Diamagnetism and the Landau bound combined

(a) A particle in the plane has H = Π² + V, where Π = p − A and ħ = 2m = 1. The field curl A is B = r² + 4, and V = 2r⁶. Enclose its lowest energy E₀ over all angular momenta.
(b) As in (a), with B = 4r² + 4.

Bounds are rounded outwards (lower ones down, upper ones up). Gaps and percentages come from the rounded numbers as printed.

(a) As [Π₁, Π₂] = iB, Π² − B is a square. By the diamagnetic inequality also Π² ≥ div W − W² for any radial field W, with div W = W′ + W/r. Mixing them in shares θ and 1 − θ gives H ≥ U = V + θB + (1 − θ)(div W − W²).

θ = 1 has U = 2r⁶ + r² + 4, and so E₀ ≥ 4.

θ = 0 with W = 3r³/4 + 3r/2 has
  U = 2r⁶ + (−9r⁶/16 − 9r⁴/4 + 3r²/4 + 3) = 23r⁶/16 − 9r⁴/4 + 3r²/4 + 3
  U − 14/5 = 23r⁶/16 − 9r⁴/4 + 3r²/4 + 1/5 = (23/16)r²(r² − 1)² + (5/8)(r² − 11/20)² + 7/640 ≥ 0
so E₀ ≥ 14/5 = 2.8.

θ = 9/10 with W = 5r³/2 + 7r/2 has
  U = 2r⁶ + (9/10)(r² + 4) + (1/10)(−25r⁶/4 − 35r⁴/2 − 9r²/4 + 7) = 11r⁶/8 − 7r⁴/4 + 27r²/40 + 43/10
  U − 43/10 = 11r⁶/8 − 7r⁴/4 + 27r²/40 = (11/8)r²(r² − 7/11)² + 13r²/110 ≥ 0
so E₀ ≥ 43/10 = 4.3.

Upper bound. Take A azimuthal, of size r³/4 + 2r. Radial states see the potential 33r⁶/16 + r⁴ + 4r². The state ψ = e^(−ar²/2) has ⟨rⁿ⁺²⟩/⟨rⁿ⟩ = (n + 2)/(2a), and kinetic energy a. So ⟨H⟩ = a + 99/(8a³) + 2/a² + 4/a, which has a minimum near a = 3.05, and a = 3 gives E₀ ≤ 3 + 11/24 + 2/9 + 4/3 = 361/72 < 5.02.

So 4.30 ≤ E₀ ≤ 5.02, a gap of 16% of ⟨Π²⟩ (4.57). Numerically (uncertified) E₀ ≈ 4.952. On the same scale the lower bounds 4.00, 2.80 and 4.30 miss it by 21%, 47% and 14%, and the upper by 1.5%.

(b) θ = 1 has U = 2r⁶ + 4r² + 4, and so E₀ ≥ 4.

θ = 0 with W = r³/2 + 3r/2 has
  U = 2r⁶ + (−r⁶/4 − 3r⁴/2 − r²/4 + 3) = 7r⁶/4 − 3r⁴/2 − r²/4 + 3
  U − 21/8 = 7r⁶/4 − 3r⁴/2 − r²/4 + 3/8 = (r² − 2/3)²(7r²/4 + 5/6) + r²/12 + 1/216 ≥ 0
so E₀ ≥ 21/8 > 2.62.

θ = 3/4 with W = 4r³/3 + 11r/3 has
  U = 2r⁶ + (3/4)(4r² + 4) + (1/4)(−16r⁶/9 − 88r⁴/9 − 73r²/9 + 22/3) = 14r⁶/9 − 22r⁴/9 + 35r²/36 + 29/6
  U − 29/6 = 14r⁶/9 − 22r⁴/9 + 35r²/36 = (14/9)r²(r² − 11/14)² + r²/84 ≥ 0
so E₀ ≥ 29/6 > 4.83.

Upper bound. Take A azimuthal, of size r³ + 2r. Radial states see the potential 3r⁶ + 4r⁴ + 4r². The state ψ = e^(−ar²/2) has ⟨rⁿ⁺²⟩/⟨rⁿ⟩ = (n + 2)/(2a), and kinetic energy a. So ⟨H⟩ = a + 18/a³ + 8/a² + 4/a, which has a minimum near a = 3.57, and a = 7/2 gives E₀ ≤ 7/2 + 144/343 + 32/49 + 8/7 = 3921/686 < 5.72.

So 4.83 ≤ E₀ ≤ 5.72, a gap of 16% of ⟨Π²⟩ (5.40). Numerically (uncertified) E₀ ≈ 5.638. On the same scale the lower bounds 4.00, 2.62 and 4.83 miss it by 30%, 56% and 15%, and the upper by 1.5%.